A two-dimensional donor in a disc with a harmonic potential: local-energy bounds

In effective atomic units, H = −½∇² − 1/r + 0.0002r² acts in the 2D continuum region r < 12, with ψ = 0 at r = 12. States go as e^(imφ). Bound E, the lowest level with m = −3, from both sides. Levels are counted within that sector.

Bounds, including intermediate ones, are rounded outwards (lower ones down, upper ones up). Gaps and shortfalls come from the printed numbers.

The term 0.0002r² is at least 0. Removing the wall at r = 12 lowers every level, to the Coulomb level n = 3 + 1/2 = 7/2, so E ≥ −1²/(2·3.5²) ≥ −0.04082. A share 0.54 of the kinetic energy holds −1/r above its level n = 7/2, −(2/49)/0.54. The other 0.46 sees the empty cavity, whose lowest level exceeds 0.1413, so E ≥ 0.46·0.1413 − (2/49)/0.54 ≥ −0.01059. The tangent 1/r ≤ (95/32)/r² + 8/95 turns the empty cavity's Bessel order 3 into 7/4. That function's first positive zero exceeds 4.816, so E ≥ 4.816²/288 − 8/95 ≥ −0.003677.

Put r = 12x and write the radial function as r³ f(x). On 0 < x < 1,
  Hf = [−625x f″ − 4375f′ − (15000 − 5184x³)f]/(180000x).
The boundary condition is f(1) = 0. If f > 0 inside, E lies between the extremes of the local energy e = Hf/f (Barta). For e to stay finite, f needs f′(0) = −(24/7)f(0) (the cusp) and f″(1) = −7f′(1).

For f = a₀ + a₁x + a₂x² + a₃x³ that means 24a₀ + 7a₁ = 0, a₀ + a₁ + a₂ + a₃ = 0 and 7a₁ + 16a₂ + 27a₃ = 0, so f = 77 − 264x + 291x² − 104x³ = (1 − x)(77 − 187x + 104x²). It has a zero between 0 and 3/4, since f(3/4) = −19/16, and gives no bound.

Degree 5 allows:
  f = (1 − x)(42 − 102x + 99x² − 45x³ + 8x⁴) = 42 − 144x + 201x² − 144x³ + 53x⁴ − 8x⁵,
  f′ = −144 + 402x − 432x² + 212x³ − 40x⁴,
  f″ = 402 − 864x + 636x² − 160x³,
  180000x·Hf = 150000x − 585000x² + 1052728x³ − 1266496x⁴ + 1161984x⁵ − 746496x⁶ + 274752x⁷ − 41472x⁸,
  e = (18750 − 54375x + 77216x² − 81096x³ + 64152x⁴ − 29160x⁵ + 5184x⁶)/(945000 − 2295000x + 2227500x² − 1012500x³ + 180000x⁴).
Expand both polynomials in x^j(1 − x)^(6 − j):
j | numerator | denominator | ratio
0 | 18750 | 945000 | 0.01984
1 | 58125 | 3375000 | 0.01722
2 | 86591 | 4927500 | 0.01757
3 | 59018 | 3847500 | 0.01534
4 | 21660 | 1732500 | 0.01250
5 | 5345 | 427500 | 0.01250
6 | 671 | 45000 | 0.01491
The denominators are positive, so f has no other zero and e is a weighted mean of the ratios. Rows 4 and 0, rounded outwards, prove 0.01250 ≤ E ≤ 0.01985.

Degree 9 does better:
  f = (1 − x)(2555 − 6205x + 6226x² − 3379x³ + 1507x⁴ − 1088x⁵ + 755x⁶ − 291x⁷ + 46x⁸) = 2555 − 8760x + 12431x² − 9605x³ + 4886x⁴ − 2595x⁵ + 1843x⁶ − 1046x⁷ + 337x⁸ − 46x⁹,
  f′ = −8760 + 24862x − 28815x² + 19544x³ − 12975x⁴ + 11058x⁵ − 7322x⁶ + 2696x⁷ − 414x⁸,
  f″ = 24862 − 57630x + 58632x² − 51900x³ + 55290x⁴ − 43932x⁵ + 18872x⁶ − 3312x⁷,
  180000x·Hf = 7090000x − 24380625x² + 35170120x³ − 29498715x⁴ + 20432304x⁵ − 17946070x⁶ + 17429024x⁷ − 14626230x⁸ + 10244112x⁹ − 5422464x¹⁰ + 1747008x¹¹ − 238464x¹²,
  e = (7090000 − 17290625x + 17879495x² − 11619220x³ + 8813084x⁴ − 9132986x⁵ + 8296038x⁶ − 6330192x⁷ + 3913920x⁸ − 1508544x⁹ + 238464x¹⁰)/(459900000 − 1116900000x + 1120680000x² − 608220000x³ + 271260000x⁴ − 195840000x⁵ + 135900000x⁶ − 52380000x⁷ + 8280000x⁸).
Expand both polynomials in x^j(1 − x)^(10 − j):
j | numerator | denominator | ratio
0 | 7090000 | 459900000 | 0.0154164
1 | 53609375 | 3482100000 | 0.0153957
2 | 181313870 | 11764080000 | 0.0154125
3 | 359754240 | 23336820000 | 0.0154157
4 | 464591904 | 30152160000 | 0.0154082
5 | 409054868 | 26582580000 | 0.0153881
6 | 250000568 | 16235100000 | 0.0153988
7 | 104752300 | 6796800000 | 0.0154120
8 | 28775712 | 1870560000 | 0.0153835
9 | 4712241 | 306180000 | 0.0153904
10 | 349434 | 22680000 | 0.0154071
Rows 8 and 0, rounded outwards, prove 0.0153834 ≤ E ≤ 0.0154164. Subdivision sharpens that to 0.0153949 ≤ E ≤ 0.0154164, with e least near x = 0.88.

The next level in the sector is Δ ≈ 0.159 higher. Polynomials fitted to flatten e about a numerical solution's energy, checked exactly, give:
degree | lower | upper | gap/Δ | seconds
5 | 0.0143 | 0.0170 | 0.017 | 0.008
7 | 0.01527 | 0.01554 | 0.0017 | 0.01
9 | 0.0154003 | 0.0154021 | 1.1e-5 | 0.01
11 | 0.015401156 | 0.015401189 | 2.1e-7 | 0.02

At E ≈ 0.01540 the eigenfunction's series begins 1 − 3.43x + 4.87x² − 3.76x³ + 1.92x⁴ − 1.05x⁵, and f/2555 begins 1 − 3.43x + 4.87x² − 3.76x³ + 1.91x⁴ − 1.02x⁵. The printed f of degree 9 has ⟨r⟩ ≈ 7.240, against 7.241 for the eigenfunction (both uncertified). Its bounds are 1.4e-4 Δ apart, while its mean energy agrees with E to 1e-8 Δ. The comparison bounds fall short of the best upper bound by 0.35 Δ (free atom), 0.16 Δ (shared kinetic energy) and 0.12 Δ (inverse-square tangent).

Local-energy bounds on the same level with ∂ψ/∂r = −σψ at r = 12:
σ | lower | upper
0 | −0.02694 | −0.02693
0.08 | −0.01917 | −0.01916
0.8 | 0.00393 | 0.00394
∞ (ψ = 0) | 0.01540 | 0.01541
The level crosses zero between σ = 0.08 and 0.8.